Two proposed lower bounds for masses 2, 1 and ∞ and charges −1, −1/2 and 12

In the 3D continuum (ħ = 1), three particles with masses 2, 1 and ∞ and charges −1, −1/2 and 12 have
H = p₁²/4 + p₂²/2 + 1/(2r₁₂) − 12/r₁₃ − 6/r₂₃.
E is the bottom of the spectrum, with particle 3 fixed.
Test these claims.
(a) In exp(−24r₁₃ − 6r₂₃), H has a mean of −159.216 and a variance of 6.439. The continuum starts at −144, so by Temple's inequality E ≥ −159.216 − 6.439/(159.216 − 144).
(b) The state exp(−24r₁₃ − 6r₂₃) minimizes the rest of H, and any change to it costs energy, so adding its repulsion gives E ≥ −162 + (1/2)·5.568.

Final and intermediate bounds are rounded outwards (lower ones down, upper ones up) unless marked otherwise, with their coefficients rounded in the safe direction and a claim's variance up. The gap comes from the printed bounds.

1. A trial state. Any state's mean energy bounds E from above. Put r₁₂ = x + y, r₁₃ = x + z, r₂₃ = y + z, with volume r₁₂r₁₃r₂₃ dx dy dz. For the weight exp(−αx − βy − γz), let Π = αβγ. In units of 1/Π³, the overlap (the integral of 1) is 2(α + β + γ)(αβ + αγ + βγ) − 4Π, and the integral of 1/r₁₂ is 2α²β² + (α + β + γ)Π. By parts, ψ = e^(−F) has ⟨p²⟩ = ⟨∇²F⟩/2. Take ψ = exp(−13r₁₃/2 − 3r₂₃/2).
ψ² has (α, β, γ) = (13, 3, 16), Π = 624 and overlap 2·32·295 − 4·624 = 16384. 1/r₁₂ gives 2·39² + 19968 = 23010, 1/r₁₃ gives 2·208² + 19968 = 106496 and 1/r₂₃ gives 2·48² + 19968 = 24576.
Then p₁² gives (13/2)·106496 = 692224 and p₂² gives (3/2)·24576 = 36864. The kinetic energy is (1/4)·692224 + (1/2)·36864 = 191488 and the net attraction is −(1/2)·23010 + 12·106496 + 6·24576 = 1413903.
Multiplying the exponents by λ gives ⟨H⟩ ≤ 11.6875λ² − 86.29779λ. At λ ≈ 3.692, E ≤ −86.29779²/(4·11.6875) ≤ −159.300.

2. A bound that holds. Without 1/(2r₁₂) the ground state is exp(−24r₁₃ − 6r₂₃), at −144 − 18 = −162, and the next level is 27/2 higher. The bare ground state has ⟨r₁₂⟩ = 3/48 + 3/12 − (3·24² + 7·24·6 + 3·6²)/(2·30³) ≤ 0.2599, so by Cauchy–Schwarz 1/(2r₁₂) is at least (1/2)/0.2599 times its projector. That lifts this one state and leaves the next level where it is.
E ≥ −162 + min((1/2)/0.2599, 27/2) ≥ −160.077.

3. The claims.
(a) comes to about −159.639, which the bounds here don't decide. The argument fails. Temple needs a lower bound on the second level, and the tail −11/(2r) puts infinitely many levels below −144. Dropping the repulsion proves only that the second level is at least −297/2.
(b) comes to −159.216, and is false: the trial state lies at least 0.084 below it. A small change costs only at second order, and lowers the repulsion at first order. First-order perturbation theory is an upper bound.

Result: −160.077 ≤ E ≤ −159.300. The gap is 0.49% of the trial state's total binding, 159.300.